Sharing out the kinetic energy in H₆⁵⁺ as a piece of the simple cubic lattice

Nuclei 1–6, each of charge 1, are fixed at (0,0,0), (0,1,0), (1,1,0), (1,1,1), (1,2,0) and (2,1,1), in units of 2. An electron in ℝ³, at distances r₁, …, r₆ from them, has H = −½Δ − 1/r₁ − … − 1/r₆ in atomic units. How well do fragments of fewer than 6 nuclei bound its ground energy E from below?

Bounds are rounded outwards (lower ones down, upper ones up). Gaps, and the percentages of them closed, come from the printed bounds.

The point group is C₁, and no two sites are equivalent. The distances are
site | to 1 | to 2 | to 3 | to 4 | to 5 | to 6
1 | 0 | 2 | 2.83 | 3.46 | 4.47 | 4.90
2 | 2 | 0 | 2 | 2.83 | 2.83 | 4.47
3 | 2.83 | 2 | 0 | 2 | 2 | 2.83
4 | 3.46 | 2.83 | 2 | 0 | 2.83 | 2
5 | 4.47 | 2.83 | 2 | 2.83 | 0 | 3.46
6 | 4.90 | 4.47 | 2.83 | 2 | 3.46 | 0

If H is an average of Hamiltonians with charges on fewer sites, E is at least the average of their ground energies, since H's ground state is a trial state for each of these fragments. Single atoms do best with charge 6 each and the weights 1/6, 1/6, 1/6, 1/6, 1/6 and 1/6, which gives E ≥ −18. For more sites, a search with linear programs picks weights, and charges in steps of 0.5. Beyond pairs it skips some sets of sites, favouring the most spread out. Pairs are certified in spheroidal coordinates, larger fragments by Birman–Schwinger.

With nearest-neighbour pairs:
−½Δ − 3/r₁ − 3/r₂ (sites 2 apart) ≥ −6.108, weight 1/3
−½Δ − 3/r₃ − 3/r₅ (sites 2 apart) ≥ −6.108, weight 1/3
−½Δ − 3/r₄ − 3/r₆ (sites 2 apart) ≥ −6.108, weight 1/3
The charges add up: (1/3)(3) = 1 on {1}; (1/3)(3) = 1 on {2}; (1/3)(3) = 1 on {3}; (1/3)(3) = 1 on {4}; (1/3)(3) = 1 on {5}; (1/3)(3) = 1 on {6}. So E ≥ −(1/3)(6.108) − (1/3)(6.108) − (1/3)(6.108) ≥ −6.108.

With all pairs:
−½Δ − 3/r₁ − 3/r₅ (sites 4.47 apart) ≥ −5.172, weight 1/3
−½Δ − 3/r₂ − 3/r₄ (sites 2.83 apart) ≥ −5.577, weight 1/3
−½Δ − 3/r₃ − 3/r₆ (sites 2.83 apart) ≥ −5.577, weight 1/3
The charges add up: (1/3)(3) = 1 on {1}; (1/3)(3) = 1 on {2}; (1/3)(3) = 1 on {3}; (1/3)(3) = 1 on {4}; (1/3)(3) = 1 on {5}; (1/3)(3) = 1 on {6}. So E ≥ −(1/3)(5.172) − (1/3)(5.577) − (1/3)(5.577) ≥ −5.442.

With triples:
−½Δ − 2/r₁ − 2/r₃ − 2/r₆ (sites 2.83, 4.90, 2.83 apart) ≥ −3.447, weight 1/2
−½Δ − 2/r₂ − 2/r₄ − 2/r₅ (sites 2.83, 2.83, 2.83 apart) ≥ −3.565, weight 1/2
The charges add up: (1/2)(2) = 1 on {1}; (1/2)(2) = 1 on {2}; (1/2)(2) = 1 on {3}; (1/2)(2) = 1 on {4}; (1/2)(2) = 1 on {5}; (1/2)(2) = 1 on {6}. So E ≥ −(1/2)(3.447) − (1/2)(3.565) ≥ −3.506.

With quadruples:
−½Δ − 0.5/r₁ − 1.5/r₂ − 1.5/r₃ − 1.5/r₆ (sites 2, 2.83, 4.90, 2, 4.47, 2.83 apart) ≥ −2.720, weight 1/5
−½Δ − 1/r₁ − 1.5/r₂ − 1.5/r₄ − 1.5/r₅ (sites 2, 3.46, 4.47, 2.83, 2.83, 2.83 apart) ≥ −2.783, weight 1/5
−½Δ − 2/r₁ − 2/r₃ − 1.5/r₄ − 2/r₆ (sites 2.83, 3.46, 4.90, 2, 2.83, 2 apart) ≥ −4.310, weight 1/5
−½Δ − 1.5/r₁ − 1.5/r₃ − 1.5/r₅ − 1.5/r₆ (sites 2.83, 4.47, 4.90, 2, 2.83, 3.46 apart) ≥ −3.031, weight 1/5
−½Δ − 2/r₂ − 2/r₄ − 2/r₅ (sites 2.83, 2.83, 2.83 apart) ≥ −3.565, weight 1/5
The charges add up: (1/5)(0.5) + (1/5)(1) + (1/5)(2) + (1/5)(1.5) = 1 on {1}; (1/5)(1.5) + (1/5)(1.5) + (1/5)(2) = 1 on {2}; (1/5)(1.5) + (1/5)(2) + (1/5)(1.5) = 1 on {3}; (1/5)(1.5) + (1/5)(1.5) + (1/5)(2) = 1 on {4}; (1/5)(1.5) + (1/5)(1.5) + (1/5)(2) = 1 on {5}; (1/5)(1.5) + (1/5)(2) + (1/5)(1.5) = 1 on {6}. So E ≥ −(1/5)(2.720) − (1/5)(2.783) − (1/5)(4.310) − (1/5)(3.031) − (1/5)(3.565) ≥ −3.282.

All 6 nuclei together, with 8 Sturmian shells each, give −2.825 ≤ E ≤ −2.806 in 1.9 s. Gaps are measured from −2.806.
fragments | site sets tried | lower | gap/(−E) | previous gap closed | added time
atoms | 6 | −18 | 541% | – | –
nearest-neighbour pairs | 5 | −6.108 | 118% | 78% | 0.1 s
all pairs | 15 | −5.442 | 94% | 20% | 0.4 s
triples | 9 | −3.506 | 25% | 73% | 11 s
quadruples | 7 | −3.282 | 17% | 32% | 32 s

By weight, the chosen pairs are 3.38 apart, against 2.99 over all 15 pairs. Searching again without one pair takes −5.442 to −5.442 for {1,5}, −5.442 for {2,4} and −5.442 for {3,6}. The pair bound lets each fragment choose its own state, with these uncertified moments:
state | ⟨−½Δ⟩ | ⟨1/r⟩ at 1 | ⟨1/r⟩ at 2 | ⟨1/r⟩ at 3 | ⟨1/r⟩ at 4 | ⟨1/r⟩ at 5 | ⟨1/r⟩ at 6
{1,5}, charges 3, 3 | 4.50 | 1.61 | – | – | – | 1.61 | –
{2,4}, charges 3, 3 | 4.41 | – | 1.66 | – | 1.66 | – | –
{3,6}, charges 3, 3 | 4.41 | – | – | 1.66 | – | – | 1.66
all 6 | 0.63 | 0.374 | 0.590 | 0.941 | 0.655 | 0.506 | 0.379
On average they pay 4.44 of kinetic energy for 9.88 of attraction, where the real state pays 0.63 for 3.4.

The nuclei repel by at least 5.496, so the −5.442 from all pairs, unlike the atoms' bound, puts this geometry above −0.5, the energy of hydrogen and 5 distant bare nuclei.